Weighted clusters for a compass-type model on the frustrated bilayer triangular lattice, K = (−0.2, −1, −0.8)

Spins 1/2 with Pauli matrices σ = (X, Y, Z) sit on the infinite frustrated bilayer triangular lattice. Its 2D cell has two sites (A1, A2), and A1(1,0) is A1 shifted by (1,0) cells. Each cell's 13 bonds form three symmetry classes:
class 1, K₁ = −0.2: x-bonds A1–A1(1,0), A1–A1(0,1), A1–A1(1,−1); y-bonds A2–A2(1,0), A2–A2(0,1), A2–A2(1,−1) (in a layer, making separate nets)
class 2, K₂ = −1: z-bond A1–A2 (rungs, making dimers)
class 3, K₃ = −0.8: z-bonds A1–A2(1,0), A1–A2(−1,0), A1–A2(0,1), A1–A2(0,−1), A1–A2(1,−1), A1–A2(−1,1) (diagonals between the layers, making a connected net)
H = Σ K σᵞᵢσᵞⱼ counts each bond once. Here γ is the bond's own axis. Bound the ground-state energy per site, e.

Bounds are rounded outwards (lower ones down, upper ones up). Gaps and percentages come from the printed numbers.

Let k₁, k₂, k₃ be the means of ⟨σᵞσᵞ⟩ over each class. Then e = −0.6 k₁ − 0.5 k₂ − 2.4 k₃. A symmetry that permutes the bonds' axes permutes X, Y and Z with them, by a rotation that includes time reversal if the permutation is odd. A site's half of its bonds splits by axis into anticommuting sums, with norms (0.6, 2.9) at A1. Their squares add, so e ≥ −√(0.6² + 2.9²) ≥ −2.9615.

Any state bounds e from above. These repeat a unit along the given cell vectors, perhaps with commuting or disjoint gates on top, so that interval arithmetic can evaluate them on the infinite lattice.
optimized unit | repeated by | e ≤
two unentangled spins | (1,0) (0,1) | −2.9 + 10⁻⁶
two spins with 13 commuting gates exp(−iθSᶻSᶻ), one a bond, in local axes | (1,0) (0,1) | −2.9053
one 16-site cluster | (3,−2) (1,2) | −2.9030
one 14-site cluster joined by three 4-site gates | (2,−3) (1,2) | −2.9036

For Anderson's cluster bound, spread one cell's total couplings, −1.2 for k₁, −1 for k₂ and −4.8 for k₃, over the matching terms in a cluster, to make an operator W. Averaged over its symmetry copies, ⟨W⟩ = 2e in the ground state, so e ≥ λ/2 for its lowest eigenvalue λ. The weights can be tuned, and other terms added with weights that cancel over equivalent places, since neither changes that average. These are six of 50 clusters tried with tuned weights, each the best trade-off of bound and simplicity in its size range, except II, picked as a weaker contrast:
I, a 5-site simplex: A1, A2, A1(1,0), A2(1,0), A2(0,1)
II, a triangle with two of its 17 neighbours: A1, A2, A2(1,0), A2(0,−1), A2(−1,1)
III, a 6-site simplex: A1, A2, A1(1,0), A1(0,1), A2(1,0), A2(0,1)
IV, a tetrahedron with four of its 16 neighbours: A1, A2, A1(1,0), A2(1,0), A1(0,1), A2(0,1), A1(1,−1), A2(1,−1)
V, a class-3 bond with eight of its 18 neighbours: A1, A2(1,0), A2, A1(1,0), A1(−1,0), A2(2,0), A1(0,1), A2(0,1), A1(1,−1), A2(1,−1)
VI, a class-2 bond with its twelve neighbours: A1, A2, A1(1,0), A1(−1,0), A1(0,1), A1(0,−1), A2(1,0), A2(−1,0), A2(0,1), A2(0,−1), A1(1,−1), A1(−1,1), A2(1,−1), A2(−1,1)

The table has certified lower bounds on e, with the number of free weights in brackets. The gap is from a row's best bound to the best trial state's energy, relative to that energy's magnitude, 2.9053.
cluster | sites | bonds by class | equal weights | tuned weights | added pair terms | added four-site terms | gap | seconds
I | 5 | 4+2+4 | −2.9231 | −2.9219 (3) | −2.9165 (11) | −2.9165 (30) | 0.39% | 0.2
II | 5 | 3+1+3 | −2.9463 | none free | −2.9463 (2) | none free | 1.4% | 0.1
III | 6 | 6+3+6 | −2.9165 | none free | none free | none free | 0.39% | 0.1
IV | 8 | 10+4+10 | −2.9128 | −2.9112 (3) | −2.9112 (8) | −2.9112 (63) | 0.20% | 1
V | 10 | 12+4+12 | −2.9121 | −2.9085 (8) | −2.9085 (30) | not run | 0.11% | 0.7
VI | 14 | 24+7+24 | −2.9091 | −2.9057 (3) | −2.9057 (8) | not run | 0.014% | 17
On VI, tuned weights close 89% of the gap from −2.9091 and added pair terms none.

Number the sites of III from 1 to 6. Equal weights put −0.2 for k₁ on 1–3, 1–4, 2–5, 2–6, 3–4, 5–6; −1/3 for k₂ on 1–2, 3–5, 4–6; −0.8 for k₃ on 1–5, 1–6, 2–3, 2–4, 3–6, 4–5. Interval Cholesky factorization proves W ≥ −5.8329, so e ≥ −2.9165.

The best lower bound is the table's entry for VI with tuned weights, whose certificate isn't printed. So −2.9057 ≤ e ≤ −2.9053. Diagonalizing 16 sites with periods (3,−2) (1,2) gives an uncertified −2.9056.

Retuning cluster V, without added terms, at other values of K₃ gives these bounds, beside its uncertified means:
K₃ | e ≥ | k₁ | k₂ | k₃
−1.4 | −4.7051 | 0.02 | 1.00 | 1.00
−1.2 | −4.1059 | 0.02 | 1.00 | 1.00
−1 | −3.5069 | 0.02 | 1.00 | 1.00
−0.6 | −2.3109 | 0.04 | 0.99 | 0.99
−0.4 | −1.7155 | 0.06 | 0.99 | 0.99
0 | −0.7134 | 0.78 | 0.49 | −0.0002
Used as a trial state at another K₃, the original ground state has energy e + (3k₃)(K₃ + 0.8), which can't be below that row's bound. Since e ≤ −2.9053, K₃ = −0.4 gives k₃ ≥ (−1.7155 + 2.9053)/1.2 ≥ 0.991.